Local energies for the quantum dimer model on a graph of twelve sites and 21 bonds

The bonds ⟨ij⟩ are 1–2, 1–3, 2–3, 2–4, 3–4, 3–5, 3–6, 4–6, 4–7, 4–8, 5–6, 6–8, 6–9, 7–8, 8–9, 8–10, 9–10, 9–11, 10–11, 10–12, 11–12. The states are the coverings of all sites by disjoint bonds. Each way of re-pairing two dimers has amplitude −t, and adds v to the energy of the covering that allows it. Enclose the lowest eigenvalue E₀ for
  (a) t = 1; v = −1
  (b) t = 2; v = −1
  (c) t = 1; v = −2

Bounds are rounded outwards (lower ones down, upper ones up). Percentages come from the rounded numbers as printed.

(a) No off-diagonal element is positive, so by Perron–Frobenius some ground state is nonnegative and has every symmetry. The amplitudes are ψ₁ on [1–2 3–4 5–6 7–8 9–10 11–12], ψ₂ on [1–2 3–4 5–6 7–8 9–11 10–12], ψ₃ on [1–2 3–5 4–6 7–8 9–10 11–12], ψ₄ on [1–2 3–5 4–6 7–8 9–11 10–12], ψ₅ on [1–2 3–5 4–7 6–8 9–10 11–12], ψ₆ on [1–2 3–5 4–7 6–8 9–11 10–12], ψ₇ on [1–2 3–5 4–7 6–9 8–10 11–12], ψ₈ on [1–3 2–4 5–6 7–8 9–10 11–12], ψ₉ on [1–3 2–4 5–6 7–8 9–11 10–12]. On the amplitudes, H acts as
  (Hψ)₁ = −3ψ₁ − ψ₂ − ψ₃ − ψ₈
  (Hψ)₂ = −ψ₁ − 3ψ₂ − ψ₄ − ψ₉
  (Hψ)₃ = −ψ₁ − 3ψ₃ − ψ₄ − ψ₅
  (Hψ)₄ = −ψ₂ − ψ₃ − 3ψ₄ − ψ₆
  (Hψ)₅ = −ψ₃ − 3ψ₅ − ψ₆ − ψ₇
  (Hψ)₆ = −ψ₄ − ψ₅ − 2ψ₆
  (Hψ)₇ = −ψ₅ − ψ₇
  (Hψ)₈ = −ψ₁ − 2ψ₈ − ψ₉
  (Hψ)₉ = −ψ₂ − ψ₈ − 2ψ₉
The row sums are −6, −6, −6, −6, −6, −4, −2, −4, −4, so E₀ ≥ −6 (Gershgorin).

For any positive ψ, the lowest level is a weighted average of the entry-by-entry ratios Hψ/ψ, as the overlap of ψ with that nonnegative ground state shows. So the least ratio is a lower bound (Barta), while ⟨H⟩ is an upper bound. ψ = (5, 5, 6, 6, 4, 3, 1, 2, 2) gives Hψ = (−28, −28, −33, −32, −22, −16, −5, −11, −11), with ratios of about −5.6, −5.6, −5.5, −5.33, −5.5, −5.33, −5, −5.5, −5.5. The least gives E₀ ≥ −28/5 = −5.6, and ⟨H⟩ = (−140 − 140 − 198 − 192 − 88 − 48 − 5 − 22 − 22)/(25 + 25 + 36 + 36 + 16 + 9 + 1 + 4 + 4) = −285/52 ≤ −5.4807.

ψ = (17, 17, 19, 18, 13, 9, 3, 7, 7) gives Hψ = (−94, −93, −105, −99, −70, −49, −16, −38, −38), with ratios of about −5.53, −5.47, −5.53, −5.5, −5.38, −5.44, −5.33, −5.43, −5.43. The least gives E₀ ≥ −94/17 ≥ −5.5295, and ⟨H⟩ = (−1598 − 1581 − 1995 − 1782 − 910 − 441 − 48 − 266 − 266)/(289 + 289 + 361 + 324 + 169 + 81 + 9 + 49 + 49) = −8887/1620 ≤ −5.4858.

Hence −5.5295 ≤ E₀ ≤ −5.4858, a gap of 1.8% of the trial energy's depth below the best unsymmetrized configuration (at −3). Numerically (uncertified) E₀ ≈ −5.4868, so the lower bound has 98% of the slack.

(b) Now
  (Hψ)₁ = −3ψ₁ − 2ψ₂ − 2ψ₃ − 2ψ₈
  (Hψ)₂ = −2ψ₁ − 3ψ₂ − 2ψ₄ − 2ψ₉
  (Hψ)₃ = −2ψ₁ − 3ψ₃ − 2ψ₄ − 2ψ₅
  (Hψ)₄ = −2ψ₂ − 2ψ₃ − 3ψ₄ − 2ψ₆
  (Hψ)₅ = −2ψ₃ − 3ψ₅ − 2ψ₆ − 2ψ₇
  (Hψ)₆ = −2ψ₄ − 2ψ₅ − 2ψ₆
  (Hψ)₇ = −2ψ₅ − ψ₇
  (Hψ)₈ = −2ψ₁ − 2ψ₈ − 2ψ₉
  (Hψ)₉ = −2ψ₂ − 2ψ₈ − 2ψ₉
The row sums are −9, −9, −9, −9, −9, −6, −3, −6, −6, so E₀ ≥ −9.

ψ = (4, 4, 4, 4, 3, 3, 1, 2, 2) gives Hψ = (−32, −32, −34, −34, −25, −20, −7, −16, −16), with ratios of about −8, −8, −8.5, −8.5, −8.33, −6.67, −7, −8, −8. The least gives E₀ ≥ −17/2 = −8.5, and ⟨H⟩ = (−128 − 128 − 136 − 136 − 75 − 60 − 7 − 32 − 32)/(16 + 16 + 16 + 16 + 9 + 9 + 1 + 4 + 4) = −734/91 ≤ −8.0659.

ψ = (18, 18, 19, 18, 13, 10, 4, 9, 9) gives Hψ = (−146, −144, −155, −148, −105, −82, −30, −72, −72), with ratios of about −8.11, −8, −8.16, −8.22, −8.08, −8.2, −7.5, −8, −8. The least gives E₀ ≥ −74/9 ≥ −8.2223, and ⟨H⟩ = (−2628 − 2592 − 2945 − 2664 − 1365 − 820 − 120 − 648 − 648)/(324 + 324 + 361 + 324 + 169 + 100 + 16 + 81 + 81) = −1443/178 ≤ −8.1067.

Hence −8.2223 ≤ E₀ ≤ −8.1067, a gap of 2.3% of the trial energy's depth below the best unsymmetrized configuration (at −3). Numerically E₀ ≈ −8.1090, so the lower bound has 98% of the slack.

(c) Now
  (Hψ)₁ = −6ψ₁ − ψ₂ − ψ₃ − ψ₈
  (Hψ)₂ = −ψ₁ − 6ψ₂ − ψ₄ − ψ₉
  (Hψ)₃ = −ψ₁ − 6ψ₃ − ψ₄ − ψ₅
  (Hψ)₄ = −ψ₂ − ψ₃ − 6ψ₄ − ψ₆
  (Hψ)₅ = −ψ₃ − 6ψ₅ − ψ₆ − ψ₇
  (Hψ)₆ = −ψ₄ − ψ₅ − 4ψ₆
  (Hψ)₇ = −ψ₅ − 2ψ₇
  (Hψ)₈ = −ψ₁ − 4ψ₈ − ψ₉
  (Hψ)₉ = −ψ₂ − ψ₈ − 4ψ₉
The row sums are −9, −9, −9, −9, −9, −6, −3, −6, −6, so E₀ ≥ −9.

ψ = (5, 5, 6, 5, 4, 2, 1, 2, 2) gives Hψ = (−43, −42, −50, −43, −33, −17, −6, −15, −15), with ratios of about −8.6, −8.4, −8.33, −8.6, −8.25, −8.5, −6, −7.5, −7.5. The least gives E₀ ≥ −43/5 = −8.6, and ⟨H⟩ = (−215 − 210 − 300 − 215 − 132 − 34 − 6 − 30 − 30)/(25 + 25 + 36 + 25 + 16 + 4 + 1 + 4 + 4) = −293/35 ≤ −8.3714.

ψ = (18, 18, 20, 19, 12, 7, 2, 6, 6) gives Hψ = (−152, −151, −169, −159, −101, −59, −16, −48, −48), with ratios of about −8.44, −8.39, −8.45, −8.37, −8.42, −8.43, −8, −8, −8. The least gives E₀ ≥ −8.45, and ⟨H⟩ = (−2736 − 2718 − 3380 − 3021 − 1212 − 413 − 32 − 288 − 288)/(324 + 324 + 400 + 361 + 144 + 49 + 4 + 36 + 36) = −7044/839 ≤ −8.3957.

Hence −8.45 ≤ E₀ ≤ −8.3957, a gap of 2.3% of the trial energy's depth below the best unsymmetrized configuration (at −6). Numerically E₀ ≈ −8.3984, so the lower bound has 95% of the slack.